Quantum Max Cut on a 4-regular graph with 11 vertices and 22 edges

On 11 qubits, hᵢⱼ = (1 − SWAPᵢⱼ)/2 projects on a singlet. Bound the top eigenvalue λ of Σ hᵢⱼ over the 22 edges 1–2, 1–3, 1–5, 1–9, 2–3, 2–6, 2–7, 3–4, 3–11, 4–5, 4–9, 4–11, 5–6, 5–7, 6–7, 6–10, 7–8, 8–9, 8–10, 8–11, 9–10, 10–11.

Bounds are rounded outwards (lower ones down, upper ones up). Percentages come from the printed bounds, and the share of λ that the matching achieves is rounded down.

Any state's score bounds λ from below. A maximum cut, {1,4,6,7,10,11} | {2,3,5,8,9}, misses 2–3, 4–11, 6–7, 6–10, 8–9, 10–11, and scores 16/2 as a product state. Singlets on the matching 1–9, 3–11, 4–5, 6–10, 7–8 leave 1/4 on the other edges, and score 5 + 17/4 = 9.25.

From above, a star of d edges has Σh ≤ (d+1)/2, so the positive parts of 2⟨h⟩ − 1 form a fractional matching. Its dual, yᵢ + yⱼ ≥ 1 with y = 1/2 on every vertex, gives λ ≤ (22 + 5.5)/2 = 13.75.

Squares of Hermitian operators are nonnegative, and expand by h² = h and {hᵢⱼ, hᵢₖ} = (hᵢⱼ + hᵢₖ − hⱼₖ)/2. Images are under the 4 symmetries generated by (6 7)(8 10) and (1 4)(2 11)(5 9)(6 8)(7 10).
  (10 − 5(h₁,₅ + h₄,₅) − 3(h₅,₆ + h₅,₇))² = 100 − 47.5(h₁,₅ + h₄,₅) − 31.5(h₅,₆ + h₅,₇) − 12.5h₁,₄ − 7.5(h₁,₆ + h₁,₇ + h₄,₆ + h₄,₇) − 4.5h₆,₇, weight 7, 2 images
  (10 − 5h₂,₆ − 3h₅,₆ − 2h₆,₇ − 6h₆,₁₀)² = 100 − 47.5h₂,₆ − 31.5h₅,₆ − 22h₆,₇ − 54h₆,₁₀ − 7.5h₂,₅ − 5h₂,₇ − 15h₂,₁₀ − 3h₅,₇ − 9h₅,₁₀ − 6h₇,₁₀, weight 3, 4 images
  (3 − 2(h₁,₂ + h₁,₃ + h₂,₃))² = 9 − 6(h₁,₂ + h₁,₃ + h₂,₃), weight 54, 2 images
  (3 − 2(h₂,₆ + h₂,₇ + h₆,₇))² = 9 − 6(h₂,₆ + h₂,₇ + h₆,₇), weight 28, 2 images
The weighted sum is ≥ 0, with constant 2×7×100 + 4×3×100 + 2×54×9 + 2×28×9 = 4076. Dropping non-edges, each coefficient of −h should reach 324:
  1–2, 4–11: 54×6 = 324
  1–3, 3–4: 54×6 = 324
  1–5, 4–9: 7×47.5 = 332.5
  1–9, 4–5: 7×47.5 = 332.5
  2–3, 3–11: 54×6 = 324
  2–6, 2–7, 8–11, 10–11: 3×47.5 + 3×5 + 28×6 = 325.5
  5–6, 5–7, 8–9, 9–10: 7×31.5 + 3×31.5 + 3×3 = 324
  6–7, 8–10: 7×4.5 + 2×3×22 + 28×6 = 331.5
  6–10, 7–8: 2×3×54 = 324
So λ ≤ 4076/324 < 12.5803.

Diagonalization certifies 10.9680 ≤ λ ≤ 10.9681. Measured from the lower end, the stars are 25% off and these squares 15%. At level k of a hierarchy, a semidefinite program finds the best sum of squares of degree-k polynomials in Paulis or swaps:
  Pauli level 1 (22 moments): λ ≤ 15.0326, 37% off
  swap level 1 (322 moments): λ ≤ 11.6671, 6.4% off
  Pauli level 2 (322 moments, 0.2 s): λ ≤ 11.3891, 3.8% off
  swap level 1 plus products of two edges (1821 moments, 5 s): λ ≤ 10.9900, 0.20% off

Uncertified ⟨h⟩ at swap level 1 (in brackets, the top eigenstate), for one edge of each symmetry class: 0.47 (0.48) on 1–2, 0.48 (0.59) on 1–3, 0.66 (0.70) on 1–5, 0.60 (0.48) on 1–9, 0.52 (0.23) on 2–3, 0.57 (0.62) on 2–6, 0.49 (0.43) on 5–6, 0.33 (0.14) on 6–7, 0.68 (0.74) on 6–10. The relaxation puts 17.823 on the 55 pairs within {1…11}, where a total spin ≥ 1/2 allows (11 − 1)(11 + 3)/8 = 17.5. That constraint alone gives 11.5324, closing 19% of the gap.

Total spin 11/2 scores 0. For each lower total spin S, the top eigenvalue, and its bound from swap level 1 with ⟨hS²⟩ = S(S+1)⟨h⟩ imposed:
  S = 9/2, irrep [10,1], dimension 11 − 1 = 10: x/2 ≈ 3.366, where x² − 10x + 22 = 0; bound 3.512
  S = 7/2, irrep [9,2], dimension 55 − 11 = 44: 6.204; bound 6.603
  S = 5/2, irrep [8,3], dimension 165 − 55 = 110: 8.508; bound 8.942
  S = 3/2, irrep [7,4], dimension 330 − 165 = 165: 10.278; bound 10.580
  S = 1/2, irrep [6,5], dimension 462 − 330 = 132: 10.968; bound 11.530
Only S = 1/2 has a bound reaching λ.

By the printed squares alone, the matching achieves 9.25/12.5803 ≥ 73.5% of λ.